Weighted cluster bounds for the ionic Hubbard model on the chain at n = 1

Spin-½ electrons move on an infinite one-dimensional lattice with sites A and B in each cell. Each cell's bonds, with the far end's cell offset in brackets, are A–B, B–A(1). Each site has two bonds.

  H = −Σ_bonds t T_ij + Σ_sites [(U/2) q_i² + ε q_i],

with T_ij = Σ_σ (c†_iσ c_jσ + h.c.) and q_i = n_i − 1. Here t = 1 and U = 8; ε = 0.5 on A; ε = −0.5 on B. There is n = 1 electron per site, and e is the ground-state energy per site. How well do clusters of 2 to 8 sites, and stars, bound e from below?

Bounds are rounded outwards (lower ones down, upper ones up), and levels are rounded down unless marked “about”. Unless stated otherwise, gaps and percentages come from the printed numbers.

Single bonds. Sharing each site's terms equally among its bonds writes H as a sum of two-site operators h.
  2 per cell (1 = A, 2 = B): h = −T_12 + 2(q_1² + q_2²) + 0.25 q_1 − 0.25 q_2. Its covalent and two ionic singlets form [[0, −√2, −√2], [−√2, 4.5, 0], [−√2, 0, 3.5]]. With N = 0 to 4 electrons the lowest levels are 4, 2 − 0.25√17 ≥ 0.9692, −0.8361, 2 − 0.25√17 ≥ 0.9692 and 4.
A bond holds N = 2 on average, and that level lies on the levels' lower convex hull, so e ≥ −0.8361.

Stars. Give each site its own terms and half of each of its bonds. Its neighbours then enter through a single orbital 2, with hopping ½√(Σt²).
  A: Σt² = 2 × 1², so h = −√0.5 T_12 + 4 q_1² + 0.5 q_1, with lowest levels 3.5, 1.75 − 0.25√57 ≥ −0.1375, −0.4547, 2.25 − 0.25√89 ≥ −0.1085 and 4.5 for N = 0 to 4.
  B: Σt² = 2 × 1², so h = −√0.5 T_12 + 4 q_1² − 0.5 q_1, with lowest levels 4.5, 2.25 − 0.25√89 ≥ −0.1085, −0.4547, 1.75 − 0.25√57 ≥ −0.1375 and 3.5 for N = 0 to 4.
So e ≥ [−0.4547 − 0.4547]/2 = −0.4547.

Upper bounds come from trial states. Uncorrelated sites, filled at random so as to minimize just the on-site terms, have energy 0. A Hartree–Fock state (local spins up to 0.47, hardly any net spin) gives e ≤ −0.24932. Matrix-product states of bond dimension 16, 40 and 100 give e ≤ −0.33122, −0.33147 and −0.33153. A gap is the distance from a lower bound to −0.33153, relative to the energy 0.33153 gained over the uncorrelated sites.

Anderson's clusters. Averaging a ground state over the lattice's symmetries keeps its energy and gives equivalent terms equal means. So if a cluster operator h has the same total coefficient, for each type of term, as one cell of H − μ Σ q_i, then 2e = ⟨h⟩, which is at least the lowest level λ of h over all sectors of particle number and Sᶻ. Each bound has its own best μ, and a cluster's means refer to a mixture of the lowest states of h with the right density. The table gives the lower bound on e when each total is shared equally, and when the shares are optimized. Sites are named by position, so B1 is site B of cell 1.
row | sites | bonds | largest sector | equal weights | optimized | gap | seconds
(a) | A0 B0 A1 | 2 | 9 | −0.46051 | −0.46051 | 39% | <0.1
(b) | A0 B0 A1 B1 | 3 | 36 | −0.48258 | −0.38118 | 15% | 0.1
(c) | A0 B0 A1 B1 A2 | 4 | 100 | −0.40753 | −0.35015 | 5.6% | 0.2
(d) | A0 B0 A1 B1 A2 B2 | 5 | 400 | −0.41959 | −0.34601 | 4.4% | 0.9
(e) | A0 B0 A1 B1 A2 B2 A3 | 6 | 1225 | −0.38552 | −0.33912 | 2.3% | 1
(f) | A0 B0 A1 B1 A2 B2 A3 B3 | 7 | 4900 | −0.39356 | −0.33857 | 2.1% | 39
With equal weights (b), (d) and (f) each lose to some smaller cluster. Optimized, (b) with 4 sites beats every equal-weight row.

Number the sites as listed, from 1. Row (b) has bonds 12 23 34. Its optimized weights, at μ = 0, round to
  h = −0.5 T_12 − T_23 − 0.5 T_34 + 0.17 q_1² + 3.83 q_3² + 3.81 q_2² + 0.19 q_4² + 0.02 q_1 + 0.48 q_3 − 0.48 q_2 − 0.02 q_4.
With 0, 1, 2, … electrons the lowest levels are about 8.00, 3.02, −0.28, −0.55, −0.762, −0.54, −0.28, 3.01, 8.00. The proved minimum gives e ≥ −0.76236/2 = −0.38118.

Row (c) has bonds 12 23 34 45. Its optimized weights, at μ = −0.09, round to
  h = −0.54(T_12 + T_45)/2 − 1.46(T_23 + T_34)/2 + 0.05(q_1² + q_5²)/2 + 3.95 q_3² + 4(q_2² + q_4²)/2 + 0.07(q_1 + q_5)/2 + 0.52 q_3 − 0.41(q_2 + q_4)/2.
The levels are about 7.82, 3.80, 1.21, −0.61, −0.700, −0.700, −0.63, −0.48, 1.08, 3.36, 8.18. The proved minimum gives e ≥ −0.70034/2 = −0.35017. A separate certificate, not shown, has less rounded coefficients, and its own minimum over all particle numbers gives −0.35015.

Row (d) has bonds 12 23 34 45 56. Its optimized weights, at μ = 0.03, round to
  h = −0.16 T_12 − 0.5 T_23 − 0.67 T_34 − 0.5 T_45 − 0.17 T_56 + 2.66 q_3² + 1.34 q_5² + 1.31 q_2² + 2.68 q_4² + 0.01 q_6² − 0.01 q_1 + 0.32 q_3 + 0.16 q_5 − 0.18 q_2 − 0.34 q_4 − 0.01 q_6.
The levels are about 8.06, 4.52, 2.00, 0.57, −0.63, −0.656, −0.692, −0.678, −0.666, 0.49, 1.92, 4.43, 7.94. The proved minimum gives e ≥ −0.69210/2 = −0.34605. A separate certificate with less rounded coefficients gives −0.34601.

Row (e) has bonds 12 23 34 45 56 67. In its certificate, at μ = −0.01, h is the sum over rows of the coefficient times the average of the operators.
operators | equal share | mean at equal shares (uncertified) | optimized coefficient, rounded
T_ij, total −2:
  T_12, T_67 | 1/3 | 0.86 | −0.25
  T_23, T_56 | 1/3 | 0.59 | −0.72
  T_34, T_45 | 1/3 | 0.71 | −1.03
q_i² on A, total 4:
  q_1², q_7² | 1/2 | 0.06 | −0.02
  q_3², q_5² | 1/2 | 0.09 | 4.02
q_i² on B, total 4:
  q_2², q_6² | 2/3 | 0.09 | 1.88
  q_4² | 1/3 | 0.09 | 2.12
q_i on A, total 0.51:
  q_1, q_7 | 1/2 | −0.01 | 0
  q_3, q_5 | 1/2 | −0.01 | 0.51
q_i on B, total −0.49:
  q_2, q_6 | 2/3 | 0.01 | −0.23
  q_4 | 1/3 | 0.01 | −0.26
The levels are about 7.98, 5.10, 2.97, 1.38, 0.29, −0.648, −0.676, −0.678, −0.678, −0.654, 0.12, 1.06, 2.70, 5.16, 8.02. The proved minimum gives e ≥ −0.67837/2 ≥ −0.33919. A separate certificate with less rounded coefficients gives −0.33912. Equal weights let ⟨T_12⟩ exceed ⟨T_23⟩ by 0.27, and the optimum brings both to about 0.64.

Reweighting (e) gains 0.04640, or 86% of its gap at equal weights. By the unrounded bounds of separate runs, reweighting only T_ij gives 9% of that gain, only q_i² gives 9% and only q_i gives under 1%. Reweighting all but T_ij gives 10%, all but q_i² gives 10% and all but q_i gives 96%.

The gap 0.00759 of (e) splits among the terms of H by the difference of their uncertified means:
term | coefficient per site | mean in the bound | in the best trial state | part of the gap
T_ij | −1 | 0.64388 | 0.62647 | 0.01741
q_i² on A | 2 | 0.07752 | 0.07576 | −0.00352
q_i² on B | 2 | 0.07906 | 0.07576 | −0.00660
q_i on A | 0.25 | −0.01678 | −0.01618 | 0.00015
q_i on B | −0.25 | 0.01678 | 0.01618 | 0.00015

Result: −0.33857 ≤ e ≤ −0.33153, a gap of 2.1%. The lower bound comes from row (f), by a separate certificate that is not shown. The best mean-field energy found, −0.24932, is too high by 0.08221 to 0.08925.